The order of 3 forms of C₆H₇N, by two-sided energy bounds

A. Aniline, C₆H₇N, is the planar ring C(NH₂)–CH–CH–CH–CH–CH, numbered 1 to 6 in that order, with N7 on C1. The ring atoms lie on a circle in the yz plane, with z pointing from its centre to C1 and numbers increasing from +z towards +y, and outside bonds are radial (120° angles within substituents). Its bonds, and their symmetric copies, are C1–C2 = 1.41, C2–C3 = 1.39, C3–C4 = 1.40, C1–N7 = 1.38, N–H = 1.01 and C–H = 1.09 Å. Its state is the lowest ¹A₁ in C₂v, from π₁² π₂² π₃² π₄².
B. 3,4-Dimethylenepyrrole, C₆H₇N, is the planar ring NH–CH–C(CH₂)–C(CH₂)–CH, numbered 1 to 5 in that order, with C6 on C3 and C7 on C4. The ring atoms lie on a circle in the yz plane, with z pointing from its centre to N1 and numbers increasing from +z towards +y, and outside bonds are radial (120° angles within substituents). Its bonds, and their symmetric copies, are N1–C2 = 1.35, C2–C3 = 1.44, C3–C4 = 1.51, C3–C6 = 1.36, N–H = 1.01 and C–H = 1.09 Å. Its state is the lowest ¹A₁ in C₂v, from π₁² π₂² π₃² π₄².
C. 1H-Azepine, C₆H₇N, is the planar ring NH–CH–CH–CH–CH–CH–CH, numbered 1 to 7 in that order. The ring atoms lie on a circle in the yz plane, with z pointing from its centre to N1 and numbers increasing from +z towards +y, and outside bonds are radial. Its bonds, and their symmetric copies, are N1–C2 = 1.39, C2–C3 = 1.35, C3–C4 = 1.48, C4–C5 = 1.35, N–H = 1.01 and C–H = 1.09 Å. Its state is the lowest ¹A₁ in C₂v, from π₁² π₂² π₃² π₄².

At each geometry Ĥ is the Coulomb Hamiltonian of 8 π electrons (42 more are frozen) in 7 orbitals: the highest occupied π orbitals of restricted Hartree–Fock in cc-pVDZ, and the virtual combinations that complete the STO-3G π space by largest overlap. Its rounded integrals define a finite-basis problem, not the continuum one. Bound the energy differences, in mEh, from k Lanczos steps on each Hartree–Fock (HF) determinant. Bounds are rounded outwards. Widths are taken from the printed bounds; other table entries, intermediate steps and diagnostics use unrounded values.

As exceptions, Ritz differences, bounds on differences and percentages based on them come from bounds that are already rounded. The percentage after “at least” is rounded down.

Count each spectrum from its own HF energy (−285.754 Eh for A), so that the first Lanczos element is a₁ = 0. Later diagonal elements are a_k, and off-diagonal ones b_k. β is the second level rounded down, proved by an untimed Cholesky factorization of the whole matrix with its lowest state lifted. Percentages are the largest uncertified weights of excitations.
form | HF energy | states | second level | β | largest part of b₁² | b₁ | a₂ | b₂
A | 0 | 260 | 73% π₄ → π₆ | 281 | 15% π₃ π₄ → π₅ π₆ | 224.53 | 879.13 | 395.05
B | 129.9887 | 254 | 34% π₄² → π₅² | 133 | 12% π₃ π₄ → π₅ π₆ | 249.07 | 776.38 | 406.73
C | 68.06617 | 254 | 65% π₄² → π₅² | 201 | 13% π₃ π₄ → π₅ π₆ | 243.88 | 813.81 | 375.25

The lowest Ritz value U is an upper bound, and Temple's U − σ²/(β − U) a lower one. Lehmann's, the best from the same moments, is the lowest level after adding the diagonal element that makes β an eigenvalue. Take k = 2. For A, U = 879.13/2 − √(879.13²/4 + 224.53²) ≈ −54.03, with the residual σ = 395.05×54.03/√(224.53² + 54.03²) = 92.42, so Temple gives −54.03 − 92.42²/335.03 ≈ −79.6. Lehmann's extra element is 281 + 395.05²/(879.13 − 281 + 224.53²/281) = 481.7, which gives −74.9. For C, U = 813.81/2 − √(813.81²/4 + 243.88²) ≈ −67.49, with the residual σ = 375.25×67.49/√(243.88² + 67.49²) = 100.08, so Temple gives −67.49 − 100.08²/268.49 ≈ −104.8. Lehmann's extra element is 201 + 375.25²/(813.81 − 201 + 243.88²/201) = 356.0, which gives −98.7.

To enclose the difference between C and A (uncertified, 54.72), start from that of the HF energies, add a bound on the first one's correlation energy, and subtract the opposite bound on the second's. The correlation energies shown use Lehmann's bound:
k | ms | correlation, A | correlation, C | Ritz difference (no bound) | Temple | Lehmann | width/difference
1 | 0.3 | [−179.5, 0] | [−296.0, 0] | 68.1 | [−228.0, 247.6] | [−228.0, 247.6] | 8.7
2 | 0.5 | [−74.9, −54.0] | [−98.7, −67.4] | 54.7 | [17.2, 80.3] | [23.3, 75.6] | 0.96
3 | 0.7 | [−66.2, −61.3] | [−80.0, −74.8] | 54.57 | [47.9, 62.1] | [49.3, 59.5] | 0.19
4 | 0.8 | [−64.1, −63.0] | [−77.6, −76.1] | 54.97 | [52.6, 56.6] | [53.4, 56.1] | 0.049
6 | 1 | [−63.542, −63.482] | [−76.92, −76.74] | 54.81 | [54.438, 54.903] | [54.628, 54.869] | 0.0044
8 | 1 | [−63.523, −63.515] | [−76.868, −76.847] | 54.73 | [54.675, 54.757] | [54.713, 54.743] | 0.00055

Against the uncertified −63.52 and −76.86, the printed upper bounds at k = 4 are off by 0.52 and 0.76, which cancel to 0.24 in their difference. In the enclosure they add, along with Lehmann's 0.58 and 0.74, to 2.6 before its own rounding. The first row to prove that C lies above A is k = 2. Correlation within this space lowers the difference by at least 19%.

form | largest weights (uncertified) | correlation, k = 8 | above A | kJ/mol | CCSD(T), kJ/mol
A | 91% RHF and 1.9% π₃ π₄ → π₅ π₆ | [−63.523, −63.515] | 0 | 0 | 0
B | 85% RHF and 4.8% π₄² → π₅² | [−90.196, −90.107] | [103.307, 103.405] | [271.23, 271.49] | 243.9
C | 90% RHF and 1.8% π₃ π₄ → π₅ π₆ | [−76.868, −76.847] | [54.713, 54.743] | [143.64, 143.73] | 168.3

The last column, uncertified, correlates the valence electrons in all of cc-pVDZ. It puts C 17% above the middle of its interval, an effect of the small space that the bounds do not cover.